Temple's bound for an excited level of H₅⁴⁺ as a piece of the face-centred cubic lattice

Nuclei 1–5, each of charge 1, are fixed at (0,1,1), (1,1,0), (2,1,1), (3,0,1) and (3,2,1), in units of 3/√2. An electron in ℝ³, at distances r₁, …, r₅ from them, has H = −½Δ − 1/r₁ − … − 1/r₅ in atomic units. We enclose the lowest level E that transforms like y under Cs, about the centroid, from a trial function's mean ⟨H⟩ and variance σ².

Bounds are rounded outwards (lower ones down, upper ones up), and gaps come from the printed numbers. Each basis's ⟨H⟩ and Eckart's numerator are rounded up, and ρ and Eckart's denominator down.

The point group Cs makes the sites within {4,5} equivalent. The distances, which the sums use unrounded, are
site | to 1 | to 2 | to 3 | to 4 | to 5 | others' charge/distance, summed
1 | 0 | 3 | 4.24 | 6.71 | 6.71 | 0.867
2 | 3 | 0 | 3 | 5.20 | 5.20 | 1.05
3 | 4.24 | 3 | 0 | 3 | 3 | 1.24
4 | 6.71 | 5.20 | 3 | 0 | 4.24 | 0.911

All trial functions below have E's symmetry. If ρ is at most the next level of that symmetry, then ⟨(H−E)(H−ρ)⟩ ≥ 0, so E ≥ ⟨H⟩ − σ²/(ρ − ⟨H⟩) once ⟨H⟩ < ρ. Birman–Schwinger with N Sturmian shells on each of the 5 sites and a bounded tail certifies these floors under the first three such levels:
N | lowest | second | third | time
2 | −2.73 | −1.76 | −1.70 | 20 ms
4 | −1.69 | −1.15 | −0.990 | 20 ms
6 | −1.47 | −1.08 | −0.857 | 70 ms
8 | −1.42 | −1.06 | −0.846 | 0.2 s
11 | −1.399 | −1.054 | −0.8431 | 2.0 s
So take ρ = −1.06.

As a first trial function u, add up
3e^(−0.12rᵢ²) + 10e^(−0.6rᵢ²) + 6e^(−4rᵢ²) for i = 4, and its negative for i = 5.
With T = −½Δ and V = T − H, normalized u has ⟨T⟩ = 0.630, ⟨V⟩ = 1.969, ‖Tu‖² = 1.188, 2⟨Tu,Vu⟩ = 4.088 and ⟨V²⟩ = 4.974. So ⟨H⟩ is in [−1.339, −1.338] and σ² = ‖Hu‖² − ⟨H⟩² ≈ 1.188 − 4.088 + 4.974 − 1.792, from unrounded integrals, is at most 0.283, which gives E ≥ −1.339 − 0.283/0.278 ≥ −2.36.

Now give each site Gaussians with exponents 0.012×2.5ʲ, j = 0–32 for s, 0–16 for p, 0–7 for d and 2–5 for f, and keep their combinations of that symmetry; the interval integrals take 8.4 s. Temple uses the Ritz vector, and Lehmann's bound is Temple's maximized over the basis, which grows in j or in angular momentum, whichever gives the smaller σ². The split is the percentage of σ² within 0.1 of a site, from 0.1 to 1, and beyond 1 (uncertified).
basis | size | ⟨H⟩ | σ² ≤ | split | Temple | Lehmann | its gap/(−E)
s, j≤4 | 5 | −1.306 | 0.367 | 35/52/13 | −2.80 | −2.53 | 88%
s, j≤7 | 8 | −1.349 | 0.232 | 79/14/7 | −2.16 | −1.99 | 46%
s, j≤11 | 12 | −1.351 | 0.0616 | 66/6/28 | −1.57 | −1.56 | 15%
s, j≤16 | 17 | −1.3510 | 0.0247 | 17/14/69 | −1.436 | −1.435 | 6.1%
sp, j≤16 | 119 | −1.3859 | 0.00568 | 65/7/28 | −1.404 | −1.402 | 1.2%
sp, j≤21 | 124 | −1.38596 | 0.00244 | 19/15/66 | −1.3935 | −1.3923 | 0.46%
spd, j≤21 | 212 | −1.38692 | 0.000468 | 82/4/14 | −1.3884 | −1.3883 | 0.099%
spd, j≤26 | 217 | −1.386921 | 0.000128 | 33/14/53 | −1.38732 | −1.38725 | 0.024%
spdf, j≤26 | 281 | −1.386936 | 5.36×10⁻⁵ | 72/6/22 | −1.38710 | −1.38709 | 0.011%
spdf, j≤32 | 287 | −1.3869364 | 1.83×10⁻⁵ | 17/17/66 | −1.386993 | −1.386981 | 0.0032%
In the last row Temple's bound is 1.83×10⁻⁵/0.327 ≈ 5.6×10⁻⁵ under ⟨H⟩, and beats the Sturmian floor −1.399.

Raising the top exponent from 7.3 to 286 divides σ² by 3.8 and lifts Temple's bound by 0.59, while the unrounded ⟨H⟩ moves by 0.001.

Leaving out some of the 287 functions moves the two unrounded bounds as follows:
left out | ⟨H⟩ rises by | Lehmann falls by
j>11 | 4.7×10⁻⁶ | 0.039
exponents up to 0.03 | 8.0×10⁻⁸ | 6.8×10⁻⁷
p | 0.0041 | 0.0086
d | 0.00073 | 0.0036
f | 1.5×10⁻⁵ | 0.00016
those on {1} | 3.5×10⁻⁶ | 1.1×10⁻⁵
those on {2} | 4.0×10⁻⁵ | 9.6×10⁻⁵
those on {3} | 0.00098 | 0.0039
those on {4,5} | 0.086 | 0.11

The second level's floor from N = 2, −1.76, is under E itself and can't serve as ρ. With ρ = −1.15 from N = 4, Temple's last gap would be 7.7×10⁻⁵ in place of 5.6×10⁻⁵. Lehmann's method with two levels under ρ = −0.844 gives E ≥ −1.386963. Its floor for the second level of this symmetry, with the second Ritz value, puts that level in [−1.05016, −1.04992], which is [0.33677, 0.33705] above E. By Eckart's inequality, at most (⟨H⟩ − E)/(ρ − E) ≤ 2.7×10⁻⁵/0.326 ≤ 8.3×10⁻⁵ of the last Ritz vector's squared norm lies outside the true state. Altogether −1.386963 ≤ E ≤ −1.3869364.